How much charge puts NHe⁸⁺'s 2pπ level at −8?

An electron in ℝ³ has H = −½Δ − λ(7/r_A + 2/r_B) in atomic units, with A and B fixed 0.25 apart. 2pπ is the lowest level with axial angular momentum 1. We enclose the coupling λ at which its energy is −8.

Bounds are rounded outwards (lower ones down, upper ones up), and the denominator ⟨P·WP⟩ is rounded down. Gaps come from the printed bounds.

Put ξ = (r_A+r_B)/0.25, η = (r_B−r_A)/0.25 and ψ = (x+iy)e^(−0.5ξ)P(ξ,η), with AB along z. Times 2r_Ar_B, the equation becomes LP = λWP, with W = 2.25ξ + 1.25η ≥ 1 and
LP = −(ξ²−1)(P_ξξ − P_ξ) − 4ξ(P_ξ − 0.5P) − (1−η²)(P_ηη − 0.25P) + 4ηP_η.
L is symmetric for the weight [(ξ²−1)(1−η²)]e^(−ξ), under which ξ and η are independent, with ⟨ξ⟩ = 7/2, ⟨ξ²⟩ = 15, ⟨ξ³⟩ = 155/2, ⟨ξ⁴⟩ = 473, ⟨η²⟩ = 1/5, ⟨η⁴⟩ = 3/35, ⟨η⁶⟩ = 1/21 and ⟨η⁸⟩ = 1/33.

λ is the lowest eigenvalue of this problem, and Temple's bound needs a floor ρ under the second. The values of 1/λ are the eigenvalues of the attraction relative to −½Δ + 8. For one charge Z they are (1/4)Z times 1/2 (once), 1/3, 1/4, …, from hydrogen's levels at m = 1. By Weyl's inequality, the sum's second is at most A's second plus B's first. So 1/λ₂ ≤ (7/4)(1/3) + (1/2)(1/2), and ρ = 6/5 will do. Adding the two top ones already gives λ ≥ 8/9.

L acts as
L(1) = 0.25 + 2ξ − 0.25η²,
L(η) = 4.25η + 2ξη − 0.25η³,
L(η²) = −2 + 10.25η² + 2ξη² − 0.25η⁴,
L(ξ) = −1 − 3.75ξ + 3ξ² − 0.25ξη²,
so P = 100 + ξ + 28η + 5η² has LP = 14 + 196.25ξ + 119η + 3ξ² + 56ξη + 26.25η² + 9.75ξη² − 7η³ − 1.25η⁴ and WP = 225ξ + 125η + 2.25ξ² + 64.25ξη + 35η² + 11.25ξη² + 6.25η³.
Then ⟨P·LP⟩/⟨P·WP⟩ ≈ 81575.44/90047.55, the mean, is between 0.90591 and 0.90592, so λ ≤ 0.90592. The residual f = LP − 0.91WP is
14 − 8.5ξ + 5.25η + 0.9525ξ² − 2.4675ξη − 5.6η² − 0.4875ξη² − 12.6875η³ − 1.25η⁴.
Averaged over η, f² is about 166.80 − 219.16ξ + 99.478ξ² − 16.378ξ³ + 0.90726ξ⁴, and its exact coefficients give ⟨f²⟩ ≤ 51.8. The variance is at most ⟨f²/W⟩/⟨P·WP⟩, and W ≥ 1 puts that under 51.8/(1×90047.55) ≤ 0.000576. Temple's bound, mean − variance/(ρ − mean), is λ ≥ 0.90591 − 0.000576/(6/5 − 0.90592) ≥ 0.9039.

Goerisch's device recovers what W ≥ 1 wastes: for any polynomial w, ⟨f²/W⟩ ≤ 2⟨fw⟩ − ⟨Ww²⟩ + ⟨(f−Ww)²⟩/1. From 51.8 at w = 0, the best w of degrees (0,1) in ξ and η gives 27.3 (λ ≥ 0.90487), (1,2) gives 13.4 (λ ≥ 0.90540), (1,4) gives 12.3 (λ ≥ 0.90544), (2,6) gives 7.53 (λ ≥ 0.90562) and (4,8) gives 5.49 (λ ≥ 0.90570).

At w = 0, dropping any term but the 100 from 100 + ξ + 28η + 5η² leaves [0.796, 0.915] without 28η, [0.8986, 0.9061] without 5η² and [0.9026, 0.9060] without ξ.

Lehmann's method maximizes Temple's bound over all P of given degrees in ξ and η, still with ρ = 6/5. The small w has the same degrees as P, and the large w, which the gap refers to, one more in ξ and two more in η. Each row raises whichever degree turns out to help more.
degrees | λ ≥ (small w) | λ ≥ (large w) | λ ≤ | gap/λ | time
(0,0) | 0.795 | 0.888 | 0.915 | 3.0% | 2 ms
(0,1) | 0.8992 | 0.9044 | 0.9062 | 0.20% | 3 ms
(0,2) | 0.90451 | 0.90542 | 0.90598 | 0.062% | 4 ms
(1,2) | 0.90549 | 0.90571 | 0.90588 | 0.019% | 10 ms
(2,2) | 0.905697 | 0.905800 | 0.905860 | 0.0066% | 20 ms
(3,2) | 0.905757 | 0.905827 | 0.905858 | 0.0034% | 40 ms
(3,3) | 0.905823 | 0.905839 | 0.905857 | 0.0020% | 60 ms
(4,3) | 0.9058427 | 0.9058488 | 0.9058556 | 0.00075% | 0.1 s
(5,3) | 0.9058499 | 0.9058525 | 0.9058555 | 0.00033% | 0.2 s

By scaling, charges 7 and 2 at the distance 0.25λ have the energy (−8)/λ². By the virial theorem, distance times energy falls as they part, so NHe⁸⁺ at 0.25 has 2pπ below (−8)/0.905856 ≤ −8.831.